Young-diagram inequalities for an SU(4) strip with four sites, one triangle and one square per cell

For each n ∈ ℤ, the sites aₙ, bₙ, cₙ and dₙ have four states (colours), P swaps two sites, and

H = Σₙ [P(aₙ, bₙ) + P(bₙ, cₙ) − 2 [P(aₙ, cₙ) + P(aₙ, dₙ) + P(dₙ, cₙ₊₁) + P(bₙ, aₙ₊₁) + P(cₙ, bₙ₊₁)]].

Bound the ground-state energy per cell, e, in exact rationals.

Bounds and percentage ranges are rounded outwards (lower ends down, upper ends up), but values after ≈ are rounded to the nearest. The gap and percentages come from the printed bounds.

Averaged over n, let x = ⟨P(aₙ, bₙ) + P(bₙ, cₙ)⟩/2, y = ⟨P(aₙ, cₙ)⟩, z = ⟨P(aₙ, dₙ) + P(dₙ, cₙ₊₁)⟩/2 and u = ⟨P(bₙ, aₙ₊₁) + P(cₙ, bₙ₊₁)⟩/2, so that e = 2x − 2y − 4z − 4u. A block here is two groups of sites, with one coupling inside each and one between them. The sum P(A) of all swaps in a group equals Σ(column − row) over the boxes of its Young diagram, which has at most four rows and is written by row lengths. The swaps across are P(A; B) = P(A ∪ B) − P(A) − P(B), and α⊗β → γ gives the diagrams of A, B and A ∪ B. A block's lowest level, averaged over its images under the lattice's symmetries, is a linear inequality on the means, and a linear program combines these.

Single bonds give x ≥ −1, y ≤ 1, z ≤ 1 and u ≤ 1, so e ≥ −2 − 2 − 4 − 4 = −12.

Blocks of three sites:
- 2P(a₁, c₁; b₁) − P(a₁, c₁) is least for [11]⊗[1] → [111], at 2(−3 + 1) − (−1) = −3, tied with [2]⊗[1] → [21], so 4x − y ≥ −3 (the last optimum had −5).
Then e = (1/2)(4x − y) − (3/2)y − 4z − 4u ≥ −3/2 − 3/2 − 4 − 4 = −11. An optimal point is x = −1/2, y = 1, z = 1, u = 1. Such blocks of four, five or six gain nothing in x, y, z and u alone.

Bring in the uncoupled p = ⟨P(aₙ, bₙ₊₁) + P(bₙ, cₙ₊₁)⟩/2 and q = ⟨P(aₙ, cₙ₊₁)⟩, which must cancel in the end:
- −2P(a₁, b₁; c₂) + P(a₁, b₁) is least for [11]⊗[1] → [21], at −2(0 + 1) + (−1) = −3, tied with [2]⊗[1] → [3], so x − 2p − 2q ≥ −3.
- −2P(a₁, b₂; c₁) + P(a₁, b₂) is least for [11]⊗[1] → [21], at −2(0 + 1) + (−1) = −3, tied with [2]⊗[1] → [3], so −2y − 2u + p ≥ −3.
- −2P(a₁, c₂; d₁) + P(a₁, c₂) is least for [11]⊗[1] → [21], at −2(0 + 1) + (−1) = −3, tied with [2]⊗[1] → [3], so −4z + q ≥ −3.
Then e = (2/5)(4x − y) + (2/5)(x − 2p − 2q) + (4/5)(−2y − 2u + p) − (4/5)z + (4/5)(−4z + q) − (12/5)u ≥ −6/5 − 6/5 − 12/5 − 4/5 − 12/5 − 12/5 = −52/5 = −10.4. An optimal point is x = −3/5, y = 3/5, z = 1, u = 1, p = 1/5, q = 1.

All two-group blocks of up to six among seven consecutive sites (ordered a₁, b₁, c₁, d₁, a₂, …), with 15 unknowns, give e ≥ −785/76 ≈ −10.3289 from 12 inequalities, a separate certificate that is not printed. The uncoupled p and q were picked with hindsight, by trying subsets of the means in this program's certificate.

From above, take products of antisymmetrized blocks. A swap is −1 inside one, and between blocks its mean is the chance of equal colours. Periods of 1, 2 and 3 cells were searched.
- Single sites, repeated every cell: give colour 1 to a₁, b₁, c₁, d₁. Then x = 1, y = 1, z = 1 and u = 1, so e ≤ −8.
- Pairs: nothing lower was found.
- Up to four sites: nothing lower was found.

Numerically, weighted clusters of 8 sites certify e ≥ −9.677 (1 s for the best cluster tried), and a matrix-product state of bond dimension 32 certifies e ≤ −9.365 (15 s). The gap between the rational bounds −785/76 (from all two-group blocks) and −8 is 2.33, about 32% of the best upper bound's depth below the infinite-temperature energy of −2. By the numerical bounds, the rational lower bound's own error is 27 to 42% of that gap.

The matrix-product state has x = −0.2787, y = 0.8631, z = 0.8639, u = 0.9067, p = 0.6418 and q = 0.5207 (uncertified). Its excess over −52/5, which includes its own error, is the sum of each inequality's slack times its multiplier:

inequality | slack | multiplier | product
4x − y ≥ −3 | 1.0221 | 2/5 | 0.4088
x − 2p − 2q ≥ −3 | 0.3963 | 2/5 | 0.1585
−2y − 2u + p ≥ −3 | 0.1022 | 4/5 | 0.0818
z ≤ 1 | 0.1361 | 4/5 | 0.1089
−4z + q ≥ −3 | 0.0651 | 4/5 | 0.0521
u ≤ 1 | 0.0933 | 12/5 | 0.2239

These products, from the rounded means, add up to 1.0340.

With coupling J on the y, z and u bonds, e = 2x + Jy + 2Jz + 2Ju. Leaving out the uncoupled pairs, the inequalities above give:

J | optimal x, y, z, u | e ≥
−4 to −1/2 | −1/2, 1, 1, 1 | −1 + 5J
−1/2 to 0 | −1, −1, 1, 1 | −2 + 3J